Quantum free energy of scalar vibrations on the stacked honeycomb lattice at T = 1/4

The infinite stacked honeycomb lattice has sites A and B in each cell (r₁,r₂,r₃). The bonds are A–A(0,0,1), A–B, A–B(−1,0,0), A–B(0,−1,0), B–B(0,0,1) and their translates, where a bare letter means cell 0. Each site has one displacement u, with mass 2 on A and 1 on B. Bonds have energy ½κ(u − u′)², with κ = 1 on every bond. With ħ and Boltzmann's constant 1, bound W, the excess of the quantum over the classical free energy per mode.

Bounds are rounded outwards (lower ones down, upper ones up), and the gaps between them come from the printed numbers.

W is the mean of g = T ln(sinh y/y), y = 2√x, over the eigenvalues x = ω² of D, the matrix of force constants with each row divided by the mass of its site. As a sum of T ln(1 + x/ν²) over Matsubara frequencies ν, g(x) has derivatives of alternating sign. The absolute entries of D map the site weights (1, 3) to (8, 24), at most 8 times as much, so x ≤ 8.

Site A has two springs to mass 2 and three springs to mass 1, so Dᵢᵢ = 5/2 and (D²)ᵢᵢ = (5/2)² + 2×1/4 + 3×1/2 = 33/4.
Site B has three springs to mass 2 and two springs to mass 1, so Dᵢᵢ = 5 and (D²)ᵢᵢ = 5² + 3×1/2 + 2×1 = 57/2.

For k = 0, 1, …, the moments mₖ = ⟨xᵏ⟩ begin 1, 15/4, 147/8, 1665/16, 20483/32, 264825/64, 3534189/128, 48188295/256. The means of (8 − x)xᵏ begin 17/4, 93/8, 687/16, 6157/32, 62903/64, 703011/128.

A Gauss, Radau or Lobatto rule replaces the spectrum by a few weighted nodes with the same moments up to order K, fixing none, one or both ends of x's range as nodes. The others are the roots of a polynomial that is orthogonal under the weight which vanishes at those ends. The rule integrates a Hermite interpolant of g, whose remainder has one sign, so rules with a node at 0 give lower bounds and the others upper bounds.
K = 1: Lobatto gives (17/32) g(0) + (15/32) g(8), so W ≥ 0.378.
   Gauss gives g(15/4), so W ≤ 0.457.
K = 2: Radau gives (23/98) g(0) + (75/98) g(49/10), so W ≥ 0.429.
   Radau gives (289/358) g(93/34) + (69/358) g(8) ≈ 0.286 + 0.156, so W ≤ 0.442.
K = 3: Lobatto gives (505/3664) g(0) + 0.73085 g(229/62) + (187/1424) g(8) ≈ 0 + 0.32955 + 0.10607, so W ≥ 0.4356.
   Gauss, from the roots of 46x² − 375x + 561, gives 0.57756 g(1.9740) + 0.42244 g(6.1782) ≈ 0.15594 + 0.28244, so W ≤ 0.4384.
K = 4: Radau, from the roots of 1122x² − 10415x + 19898, gives 0.07330 g(0) + 0.6046 g(2.690) + 0.32213 g(6.5924) ≈ 0 + 0.21127 + 0.22596, so W ≥ 0.43723.
   Radau, from the roots of 3030x² − 20389x + 25158, gives 0.454268 g(1.62756) + 0.46755 g(5.1015) + 0.0781814 g(8) ≈ 0.103980 + 0.270725 + 0.063148, so W ≤ 0.43786.
K = 5: Lobatto, from the roots of 25158x² − 202515x + 331607, gives 0.05101 g(0) + 0.52964 g(2.2875) + 0.36481 g(5.7623) + 0.05454 g(8) ≈ 0 + 0.16187 + 0.23156 + 0.04405, so W ≥ 0.43748.
   Gauss, from the roots of 17502x³ − 208485x² + 685568x − 561270, gives 0.301724 g(1.23346) + 0.459770 g(3.75534) + 0.238506 g(6.92327) ≈ 0.054173 + 0.210049 + 0.173433, so W ≤ 0.43766.
K = 6: Radau, from the roots of 169440x³ − 2245422x² + 8744625x − 9460198, gives 0.0311974 g(0) + 0.400858 g(1.80298) + 0.367352 g(4.38156) + 0.2005929 g(7.067475) ≈ 0 + 0.100197 + 0.189297 + 0.148081, so W ≥ 0.437575.
   Radau, from the roots of 8660128x³ − 92328010x² + 266335363x − 187782922, gives 0.23443 g(1.0490) + 0.4565944 g(3.247951) + 0.2755415 g(6.364340) + 0.033431 g(8) ≈ 0.0364208 + 0.1858759 + 0.1883214 + 0.0270024, so W ≤ 0.437621.

Gaps are relative to the last row's midpoint, W ≈ 0.438, and K = 9 is skipped.
K | W ≥ | W ≤ | gap/W
6 | 0.437575 | 0.437621 | 0.011%
7 | 0.437593 | 0.437608 | 0.0034%
8 | 0.4376000 | 0.4376039 | 0.00089%
10 | 0.43760194 | 0.43760231 | 8.4×10⁻⁵%
These rules and 16 exact moments took 0.07 s. The Wigner–Kirkwood series begins 5/8 − 49/120 + 37/63 − 20483/18900 ≈ −0.2798, with growing terms from the second on. Over a range of T, K = 8 gives:
T | W ≥ | W ≤
1 | 0.150384 | 0.150385
1/2 | 0.274194 | 0.274195
1/4 | 0.437600 | 0.437604
1/8 | 0.59555 | 0.59570
1/16 | 0.71681 | 0.71746

The derivatives of √x and ln x alternate too, so the K = 10 rules put the zero-point energy per mode at 0.9243 ≤ ⟨ω⟩/2 ≤ 0.9257. For the classical free energy T⟨ln(ω/T)⟩ they give only the upper bound 0.4867, since the lower rule has a node at ω = 0.